Onsager's lower bound for Sg⁺

The seaborgium ion Sg⁺ has 105 electrons and a fixed nucleus, with H = Σᵢ(−½∇ᵢ² − 106/rᵢ) + W (continuum, nonrelativistic, atomic units), where W sums 1/rᵢⱼ over 5460 pairs. Bound its lowest energy E by replacing W with a one-electron potential.

Bounds are rounded outwards (lower ones down, upper ones up). Gaps and percentages come from the printed numbers.

The Hartree–Fock determinant [Rn] 5f¹⁴ 6d⁵ ⁶S gives E ≤ −35924. Its repulsion, 13379, is a spherical Hartree energy of 13924 less X = 545 for exchange and self-interaction. Dropping W leaves hydrogenic shells with 2, 8, 18, 32 and 45 electrons, so E ≥ −106²(2/2 + 8/8 + 18/18 + 32/32 + 45/50) ≥ −55057.

Smear each electron into a unit cloud ∝ exp(−|x − xᵢ|²/s²). By Newton's theorem two clouds repel by at most 1/rᵢⱼ, and the 105 clouds minus any screening charge σ have positive Coulomb energy, a square that we drop. If σ is a sum of Gaussians with charges q and radii a,

W ≥ Σᵢu(rᵢ) − D,  u(r) = Σq erf(r/√(a² + s²))/r − 1/(√(2π)s),  D = ΣΣqq′/√(π(a² + a′²)).

The electrons are now independent, so E is at least the sum of the 105 lowest levels of −½∇² − 106/r + u, less D. One Gaussian, with q = 77.6, a = 0.2 and s = 0.052, makes u = 77.6 erf(r/√0.042704)/r − 1/(0.052√(2π)) and D = 77.6²/(0.2√(2π)) ≤ 12011.68. Sturm counts bound the levels from below, per electron: 1s² −5202.84, 2s² −1000.41, 2p⁶ −997.06, 3s² −262.59, 3p⁶ −256.37, 3d¹⁰ −243.23, 4s² −78.43, 4p⁶ −72.88, 4d¹⁰ −60.92, 5s² −41.43, 4f¹⁴ −40.55, 5p⁶ −39.18, 5d¹⁰ −34.74, 5f¹⁴ −28.19, 6s² −27.82, 6p⁶ −26.72, 6d⁵ −24.56, so E ≥ −26054.36 − 12011.68 ≥ −38067.

Mean radii run from 0.014 to 2.1, so let each electron take, at each r, the allowed s that makes u largest. Each row refits the parameters (the first four rows start from the later ones), and its gap is measured from −35924.

Gaussians in σ | total charge | allowed widths | E ≥ | gap | gap/X | seconds
1 | 77.6 | 0.052 | −38067 | 2143 | 3.93 | 1
6 | 104.24 | 0.041 | −37157 | 1233 | 2.26 | 1
6 | 104.3 | 0.024, 0.09 | −36701 | 777 | 1.43 | 1
6 | 104.6 | 0.018, 0.049, 0.16 | −36578 | 654 | 1.20 | 1
1 | 76.5 | all | −37682 | 1758 | 3.23 | 0.7
2 | 93.9 | all | −36652 | 728 | 1.34 | 0.9
3 | 101 | all | −36484 | 560 | 1.03 | 3
4 | 102.2 | all | −36461 | 537 | 0.985 | 3
5 | 104.6 | all | −36457 | 533 | 0.978 | 4
6 | 104.7 | all | −36455 | 531 | 0.974 | 4

Of the first row's gap, more Gaussians alone remove 42%, free widths alone 18%, and both 75%.

With the single width 0.041, (q, a) = (0.74, 0.037), (4.5, 0.05), (13, 0.083), (34.2, 0.2), (37.3, 0.57), (14.5, 1.5) gives D ≤ 13170.35 and, per electron, the lower bounds 1s² −5106.11, 2s² −934.70, 2p⁶ −923.08, 3s² −249.14, 3p⁶ −238.75, 3d¹⁰ −215.21, 4s² −73.43, 4p⁶ −67.78, 4d¹⁰ −55.97, 4f¹⁴ −38.14, 5s² −23.90, 5p⁶ −21.45, 5d¹⁰ −16.73, 6s² −11.77, 6p⁶ −11.06, 5f¹⁴ −10.85, 7s² −10.07, 6d³ −10.05, so E ≥ −23986.07 − 13170.35 ≥ −37157.

The last row's (q, a) = (1.5, 0.013), (5.1, 0.035), (12.9, 0.085), (31.9, 0.2), (37, 0.54), (16.3, 1.3) gives D ≤ 13884.73 (the unrounded sum of self-energies near 69.0, 296, 781, 2030, 1011, 81.5 and cross terms near 231, 254, 269, 116, 21.2, 808, 904, 393, 72.1, 2137, 985, 182, 2313, 446, 483). At a few radii, with one term for each Gaussian and the smeared electron's self-energy last, adding the terms as rounded:

r | best s | u(r) | screened charge 106 − ru
0.01 | 0.010 | 92 + 154 + 169 + 180 + 77 + 14 − 40 = 646 | 99.5
0.03 | 0.016 | 48 + 124 + 162 + 178 + 77 + 14 − 25 = 578 | 88.7
0.1 | 0.034 | 15.0 + 50.8 + 113.2 + 164.0 + 76.3 + 14.1 − 11.7 = 421.7 | 63.8
0.3 | 0.082 | 5.0 + 17.0 + 43.0 + 101.1 + 69.4 + 13.9 − 4.9 = 244.5 | 32.7
1 | 0.29 | 1.50 + 5.10 + 12.90 + 31.90 + 36.22 + 11.60 − 1.38 = 97.84 | 8.2
3 | 1.1 | 0.50 + 1.70 + 4.30 + 10.63 + 12.33 + 5.36 − 0.36 = 34.46 | 2.6

Its lowest levels, beside those of the bare nucleus:

subshell | electrons | −106²/2n² | level ≥ | running sum
1s | 2 | −5618 | −4986.77 | −9973.54
2s | 2 | −1405 | −896.11 | −11765.76
2p | 6 | −1405 | −873.04 | −17004.00
3s | 2 | −624 | −238.74 | −17481.48
3p | 6 | −624 | −226.71 | −18841.74
3d | 10 | −624 | −203.75 | −20879.24
4s | 2 | −351 | −66.06 | −21011.36
4p | 6 | −351 | −60.12 | −21372.08
4d | 10 | −351 | −48.80 | −21860.08
4f | 14 | −351 | −32.78 | −22319.00
5s | 2 | −225 | −15.68 | −22350.36
5p | 6 | −225 | −13.11 | −22429.02
5d | 10 | −225 | −8.44 | −22513.42
6s | 2 | −156 | −2.71 | −22518.84
5f | 14 | −225 | −2.57 | −22554.82
6p | 6 | −156 | −1.92 | −22566.34
6d | 5 | −156 | −0.74 | −22570.04

So E ≥ −22570.04 − 13884.73 ≥ −36455, and the gap of 531 is 1.5% of the upper bound's size and 4.0% of the repulsion. Deleting each Gaussian in turn, without refitting, costs 66, 392, 1290, 3468, 1493 and 96.

Evaluating each step in the determinant splits the gap (uncertified):

source | first row | last row
smearing | 794 | 229
square: clouds about their mean | 472 | 296
square: that mean minus σ | 734 | 2
the rest: orbital relaxation, mesh and rounding | 143 | 4

The hole energy, u minus the potential of σ, stands in for exchange. Per electron:

orbital | ⟨r⟩ | s there | exchange | hole energy | ratio
1s | 0.014 | 0.011 | −37.5 | −57.5 | 1.5
2s | 0.059 | 0.024 | −15.9 | −27.5 | 1.7
2p | 0.050 | 0.021 | −15.8 | −30.5 | 1.9
3s | 0.15 | 0.046 | −8.39 | −15.2 | 1.8
3p | 0.14 | 0.043 | −8.26 | −16.0 | 1.9
3d | 0.12 | 0.039 | −8.14 | −16.9 | 2.1
4s | 0.30 | 0.082 | −4.60 | −8.39 | 1.8
4p | 0.30 | 0.082 | −4.45 | −8.56 | 1.9
4d | 0.29 | 0.079 | −4.20 | −8.68 | 2.1
4f | 0.27 | 0.074 | −3.84 | −8.78 | 2.3
5s | 0.60 | 0.16 | −2.35 | −4.39 | 1.9
5p | 0.62 | 0.17 | −2.20 | −4.31 | 2.0
5d | 0.67 | 0.18 | −1.90 | −4.02 | 2.1
5f | 0.81 | 0.22 | −1.35 | −3.30 | 2.4
6s | 1.4 | 0.44 | −0.818 | −1.74 | 2.1
6p | 1.5 | 0.48 | −0.676 | −1.54 | 2.3
6d | 2.1 | 0.72 | −0.446 | −1.02 | 2.3

Summed over the determinant's electrons, hole energies overshoot exchange by 40, 111, 148, 146, 65 and 9.9 in shells n = 1, 2, 3, 4, 5 and 6. The gap is 894 times the 6d orbital's binding energy, 0.594, far too coarse for ionization energies.